An infinite trigonal-prismatic (1H) layer of SnCl₂, with a cell of 7.4 bohr and model ions

The sheet has two axes of 7.4 bohr at 120°, and each cell holds Sn at (0, 0, 0) and Cl at (1/3, 2/3, 3.15), (1/3, 2/3, −3.15), given as two fractions of those axes and a height z in bohr. The atoms are clamped model ions, with Z = 4, r_c = 1.1 for Sn, and Z = 7, r_c = 0.74 for Cl. They repel as point charges, and attract an electron by −Z[erf(2r/r_c + 2) + erf(2r/r_c − 2)]/2r. Electrons, N = 18 per cell, move in all of three-dimensional space with kinetic energy p²/2 and repulsion 1/r (atomic units). Bound the ground-state energy per cell, e, in the limit of large periodic supercells.

Bounds are rounded outwards (lower ones down, upper ones up). Gaps and percentages come from the printed numbers.

From below. Replace the repulsion by erf(r/s)/r with s = 1.4, which is smaller and has a positive Fourier transform. Its energy then lies above its tangent at any reference charge (Onsager). Neutralize each ion by Gaussian clouds ∝ exp(−r²/w²), with the charges Sn 2.1 (w = 2.2) + 1.9 (w = 3.1); Cl 7 (w = 1.5). The electrons become independent, and a cloud of charge q adds q erf(r/√(w² + s²))/r to its ion's potential, which makes it short-ranged:

r | 0.4 | 0.8 | 2 | 3 | 4
Sn | 1.2 | 0.40 | −0.66 | −0.21 | −0.062
Cl | 2.1 | −1.5 | −0.59 | −0.090 | −0.010

The constants per cell are −N/(s√π) = −7.254 for the electrons' self-energy, −24.037 for the clouds', and 0.942 from the leftover repulsions Σqq′ erfc(d/√(w² + w′² + s²))/d between sites at distance d. They come from these pairs, at unrounded d:

pair | d | number per cell | energy
Sn–Cl | 5.308 | 6 | 0.862
Cl–Cl | 6.300 | 1 | 0.004
Sn–Sn | 7.400 | 3 | 0.069
Cl–Cl | 7.400 | 6 | 0.002
Sn–Cl | 9.107 | 6 | 0.005
others | – | – | 0.0002

Neumann walls can only lower the levels, so cut space at a centred slab of thickness 16. Outside it the potential exceeds −0.0015, so nothing there lies below the Fermi level, −0.122. Each screened ion's potential is negative from the walls on, so adding its mirror images lowers the potential inside and makes it periodic. Those bands are certified with 3604 cosine and plane waves, where a Schur complement for the others costs 0.0089, and on 64 k-points, where concavity in k costs 0.045. With both allowances they sum to at least −6.689, and the occupied ones, with all but the farthest waves' part of that complement, are:

band | parity | near k = 0 | sampled range | electrons | energy
1 | even in z | −0.821 | −0.821 to −0.814 | 2 | −1.633
2 | odd in z | −0.812 | −0.812 to −0.807 | 2 | −1.617
3 | even in z | −0.349 | −0.349 to −0.336 | 2 | −0.683
4 | even in z | −0.228 | −0.287 to −0.228 | 2 | −0.551
5 | odd in z | −0.225 | −0.276 to −0.225 | 2 | −0.518
6 | even in z | −0.228 | −0.276 to −0.228 | 2 | −0.501
7 | odd in z | −0.212 | −0.244 to −0.212 | 2 | −0.454
8 | odd in z | −0.212 | −0.218 to −0.209 | 2 | −0.426
9 | even in z | −0.161 | −0.161 to −0.122 | 2 | −0.260
The energies total −6.643. Concavity, the farthest waves and rounding take off another 0.046.

From above. Take Bloch orbitals that vanish on the walls (3441 waves, periodic parts frozen around each of 16 k-points). Confining the electric field to the slab can only raise its energy (Thomson), which bounds the electrostatics by an Ewald sum over mirror images, whose cores only repel. The freezing damps exchange at separation r by no more than a factor 1 − (r/14)², and what lies beyond is negative and dropped.

trial state | kinetic | ions and Hartree ≤ | exchange ≤ | e ≤ | time
unpolarized | 10.574 | −35.997 | −5.738 | −31.16 | 48 s

The lower bound depends on the clouds as follows, each with its own s. The sums list the three constants in the order above, and gaps are relative to the trial state's exchange energy.

clouds | s | constants + bands | e ≥ | gap to −31.16, over 5.738 | time
points (w = 0) | 2.2 | −4.616 − 29.235 + 0.021 − 7.532 | −41.37 | 178% | 28 s
Sn 4 (w = 2.6); Cl 7 (w = 1.5) | 1.4 | −7.254 − 24.048 + 0.799 − 6.536 | −37.04 | 102% | 30 s
Sn 2.1 (w = 2.2) + 1.9 (w = 3.1); Cl 7 (w = 1.5) | 1.4 | −7.254 − 24.037 + 0.942 − 6.689 | −37.04 | 102% | 29 s

At fixed clouds, s trades two losses, measured here in the best trial state: the dropped repulsion erfc(r/s)/r, mirror images included, and the energy of the density's fluctuations about its mean.

s | dropped repulsion | fluctuations | constants + bands | e ≥
0.63 | 0.523 | 10.8 | −16.120 − 27.398 + 0.635 − 1.595 | −44.48
0.98 | 1.27 | 5.55 | −10.363 − 26.024 + 0.738 − 2.896 | −38.55
1.4 | 2.55 | 3.02 | −7.254 − 24.037 + 0.942 − 6.689 | −37.04
1.8 | 4.06 | 1.90 | −5.642 − 22.066 + 1.241 − 11.397 | −37.87
2.1 | 5.31 | 1.41 | −4.836 − 20.642 + 1.551 − 15.131 | −39.06

The walls can also be moved in. The spreads are the electrons' uncertified rms z.

slab | potential outside ≥ | e ≥ (Neumann) | spread | e ≤ (Dirichlet) | spread
12 | −0.127 | −37.23 | 3.14 | −30.91 | 2.99
14 | −0.016 | −37.07 | 3.10 | −31.12 | 3.06
16 | −0.0015 | −37.04 | 3.08 | −31.16 | 3.08

So −37.04 ≤ e ≤ −31.16, a gap of 0.327 per electron. Per cell it is 102% of the trial exchange energy and 19% of the upper bound's size. Narrowing the slab to 12 costs 0.19 below and 0.25 above. At s = 1.4 the two losses make up 43.4% and 51.4% of the gap, and the band sum's allowances 0.9%, which leaves 4.3% for the rest.